A conformal image of the disc, of degree 11 and with twofold symmetry

The region is the image of |z| < 1 under f = z + z³/4 + 3z⁵/20 + z⁷/14 + z⁹/36 + z¹¹/44. Bound the lowest eigenvalue λ of the continuum −∇² with a hard wall.

Bounds are rounded outwards (lower ones down, upper ones up). Gaps and percentages come from the printed bounds.

Here f′ = 1 + 3z²/4 + 3z⁴/4 + z⁶/2 + z⁸/4 + z¹⁰/4. As (1 − z²)f′ = 1 − z²/4 − z⁶/4 − z⁸/4 − z¹²/4 has a positive real part, f is close-to-convex and so one-to-one (Kaplan). Pulled back to the disc, with z = r exp(iθ), the problem is −∇²ψ = λ|f′|²ψ. The area is π(1 + 3/16 + 9/80 + 1/28 + 1/144 + 1/176) ≤ 1.34835π, so with j = 2.4048255…, Faber–Krahn gives λ ≥ j²/1.34835 ≥ 4.289. The trial state 1 − r² gives λ ≤ 1/(1/6 + 3/320 + 3/1120 + 1/2016 + 1/15840 + 1/27456) ≤ 5.577. The torsion function solves −∇²w₁ = |f′|² term by term:

source | term of w₁ | ∫source×w₁/π
1 | (1 − r²)/4 | 0.142814
9r⁴/16 | (1 − r⁶)/64 | 0.014056
9r⁸/16 | 9(1 − r¹⁰)/1600 | 0.005771
r¹²/4 | (1 − r¹⁴)/784 | 0.001397
r¹⁶/16 | (1 − r¹⁸)/5184 | 0.000220
r²⁰/16 | (1 − r²²)/7744 | 0.000151
3r²/2 × cos 2θ | (r² − r⁴)/8 × cos 2θ | 0.011226
9r⁶/8 × cos 2θ | 3(r² − r⁸)/160 × cos 2θ | 0.003524
3r¹⁰/4 × cos 2θ | 3(r² − r¹²)/560 × cos 2θ | 0.001294
r¹⁴/4 × cos 2θ | (r² − r¹⁶)/1008 × cos 2θ | 0.000274
r¹⁸/8 × cos 2θ | (r² − r²⁰)/3168 × cos 2θ | 0.000095
3r⁴/2 × cos 4θ | 3(r⁴ − r⁶)/40 × cos 4θ | 0.002605
3r⁸/4 × cos 4θ | (r⁴ − r¹⁰)/112 × cos 4θ | 0.000714
3r¹²/8 × cos 4θ | (r⁴ − r¹⁴)/480 × cos 4θ | 0.000226
r¹⁶/4 × cos 4θ | (r⁴ − r¹⁸)/1232 × cos 4θ | 0.000104
r⁶ × cos 6θ | (r⁶ − r⁸)/28 × cos 6θ | 0.000444
3r¹⁰/8 × cos 6θ | (r⁶ − r¹²)/288 × cos 6θ | 0.000105
3r¹⁴/8 × cos 6θ | 3(r⁶ − r¹⁶)/1760 × cos 6θ | 0.000072
r⁸/2 × cos 8θ | (r⁸ − r¹⁰)/72 × cos 8θ | 0.000058
3r¹²/8 × cos 8θ | (r⁸ − r¹⁴)/352 × cos 8θ | 0.000030
r¹⁰/2 × cos 10θ | (r¹⁰ − r¹²)/88 × cos 10θ | 0.000022

The last column adds up to m₁ ≤ 0.18521. The disc with the same torsional rigidity πm₁ has a lower level (Kohler-Jobin), so λ ≥ j²/√(8m₁) ≥ 4.7510. Iterate −∇²wₙ₊₁ = |f′|²wₙ exactly, with mₙ = ∫|f′|²wₙ/π and m₀ = area/π. Then wₙ has the energy m₂ₙ₋₁/m₂ₙ, an upper bound, and the variance m₂ₙ₋₂/m₂ₙ − (m₂ₙ₋₁/m₂ₙ)². From below, Payne–Rayner's (∫ψ)² ≥ (4π/λ)∫ψ² gives λ²ⁿ⁺¹ ≥ 4/m₂ₙ, and Temple can use λ₂ ≥ 8.57, twice Faber–Krahn's bound (Krahn–Szegő).

n | m₂ₙ₋₁ | m₂ₙ | variance | Payne–Rayner | Temple | upper | Temple's gap/upper | time so far
1 | 0.1852005 | 0.03382566 | 9.884 | 4.9083 | 2.281 | 5.476 | 58% | 6 ms
2 | 0.006401268 | 0.001221135 | 0.22 | 5.0473 | 5.175 | 5.2421 | 1.3% | 40 ms
3 | 0.0002334863 | 4.467668×10⁻⁵ | 0.0202 | 5.0983 | 5.2200 | 5.22614 | 0.12% | 0.1 s

The best mixtures of the first two, three and four iterates put λ in [5.192, 5.231], [5.22338, 5.22418] and [5.224129, 5.224133]. Against the last upper bound, Faber–Krahn is 18% too low, and Kohler-Jobin 9.1%.